Casimir bounds for Mn₁₄ as a ring of 14

All 14 sites are Mn²⁺ (s = 5/2). H = Σ J Sᵢ·Sⱼ over 14 bonds (model values, cm⁻¹):
J = 3 on 1–2, 1–14, 2–3, 3–4, 4–5, 5–6, 6–7, 7–8, 8–9, 9–10, 10–11, 11–12, 12–13, 13–14
Bound E₀, the lowest of its 7.8×10¹⁰ energies, by splitting H into solvable pieces.

Bounds, including those in the coupled state's steps, are rounded outwards (lower ones down, upper ones up). Gaps, the slack and its shares come from the printed numbers.

If H is a sum of pieces, E₀ is at least the sum of their lowest eigenvalues. S(A) sums the spins on the sites A, so S(A)² = Σ s(s+1) + 2Σ Sᵢ·Sⱼ. Two such spins of sizes a and b, coupled to c (written a ⊗ b → c), have S(A)·S(B) = [c(c+1) − a(a+1) − b(b+1)]/2. Images are under the 28 symmetries generated by (2 14)(3 13)(4 12)(5 11)(6 10)(7 9) and (1 2 3 4 5 6 7 8 9 10 11 12 13 14).

Minimizing each bond, E₀ ≥ −14×3×(5/2)×(5/2 + 1) = −367.5. That would need S₁·S(2,14) = −2×8.75 = −17.5, below its minimum −15.

A star is a site with some of its neighbours. A linear program shares the couplings among stars:
  1.5 S₁·S(2,14) ≥ −1.5×(5/2)×(5 + 1) = −22.5 [14 images]
Pairs in several pieces get their full J: 2×1.5 = 3 on 1–2 (and pairs equivalent by symmetry). So E₀ ≥ −14×22.5 = −315.

Any state's mean energy bounds E₀ from above. A collinear state with 2, 4, 6, 8, 10, 12, 14 down satisfies every bond and gives −14×18.75 = −262.5. In a coupled state Sᵢ acts as gᵢS(A) (projection theorem), with g = 1 at first. Joining A to B adds the energy K times the product S(A)·S(B), where K = Σ J gᵢgⱼ over the bonds between them:
  Align S(1,13) to 5: g = 1/2.
  Align S(5,7) to 5: g = 1/2.
  Align S(8,10) to 5: g = 1/2.
  S(8,10) with S₉, 5 ⊗ 5/2 → 5/2: product (8.75 − 30 − 8.75)/2 = −15, K = 2×3×(1/2) = 3, energy −45; g scales by (30 − 15)/8.75 = 12/7 and −5/7.
  S(8,9,10) with S₁₂, 5/2 ⊗ 5/2 → 5: product (30 − 8.75 − 8.75)/2 = 6.25, K = 0, energy 0; g scales by 1/2 and 1/2.
  S(8,9,10,12) with S₁₁, 5 ⊗ 5/2 → 5/2: product (8.75 − 30 − 8.75)/2 = −15, K = 3×(3/7) + 3×(1/2) = 39/14, energy −585/14; g scales by (30 − 15)/8.75 = 12/7 and −5/7.
  S(5,7) with S₆, 5 ⊗ 5/2 → 5/2: product (8.75 − 30 − 8.75)/2 = −15, K = 2×3×(1/2) = 3, energy −45; g scales by (30 − 15)/8.75 = 12/7 and −5/7.
  S₂ with S(8…12), 5/2 ⊗ 5/2 → 5: product (30 − 8.75 − 8.75)/2 = 6.25, K = 0, energy 0; g scales by 1/2 and 1/2.
  S₃ with S(5,6,7), 5/2 ⊗ 5/2 → 5: product (30 − 8.75 − 8.75)/2 = 6.25, K = 0, energy 0; g scales by 1/2 and 1/2.
  S(3,5,6,7) with S₄, 5 ⊗ 5/2 → 5/2: product (8.75 − 30 − 8.75)/2 = −15, K = 3×(1/2) + 3×(3/7) = 39/14, energy −585/14; g scales by (30 − 15)/8.75 = 12/7 and −5/7.
  S(1,13) with S₁₄, 5 ⊗ 5/2 → 5/2: product (8.75 − 30 − 8.75)/2 = −15, K = 2×3×(1/2) = 3, energy −45; g scales by (30 − 15)/8.75 = 12/7 and −5/7.
  S(1,13,14) with S(3…7), 5/2 ⊗ 5/2 → 5: product (30 − 8.75 − 8.75)/2 = 6.25, K = 0, energy 0; g scales by 1/2 and 1/2.
  S(1,3…7,13,14) with S(2,8…12), 5 ⊗ 5 → 0: product (0 − 30 − 30)/2 = −30, K = 2×3×(3/7)×(1/2) + 3×(18/49)×(18/49) + 3×(3/7)×(3/7) = 5382/2401, energy < −67.24.
So E₀ ≤ −3×45 − 2×585/14 − 67.24 < −285.81, with S = 0.

method | certified E₀ | relative gap to −303.02
14 bonds | ≥ −367.50 | 21%
+ 14 stars | ≥ −315.00 | 4.0%
+ mixtures of S(A)², S(B)², S(A)·S(B) on pairs, ≤ 6 connected sites, stars or bicliques (<0.1 s) | ≥ −315.00 | 4.0%
SDP, ⟨O†O⟩ ≥ 0 for O linear in the spins (7 moments, <0.1 s) | ≥ −367.51 | 21%
SDP, O quadratic (194 moments, 0.4 s) | ≥ −304.13 | 0.37%
collinear | ≤ −262.50 | 13%
coupled | ≤ −285.81 | 5.7%
matrix-product state (80 multiplets kept, S = 0, 3 s) | ≤ −303.02 | 0

Uncertified ⟨Sᵢ·Sⱼ⟩, averaged over images, in the matrix-product state (coupled state in brackets): −7.21 (−6.81) on 1–2. The last split's slack, −303.02 + 315 = 11.98, divides among its pieces by how far their means in that state (from unrounded correlations) exceed their minima:
piece | mean | minimum | share with images
1.5 S₁·S(2,14) | −21.644 | −22.5 | 100%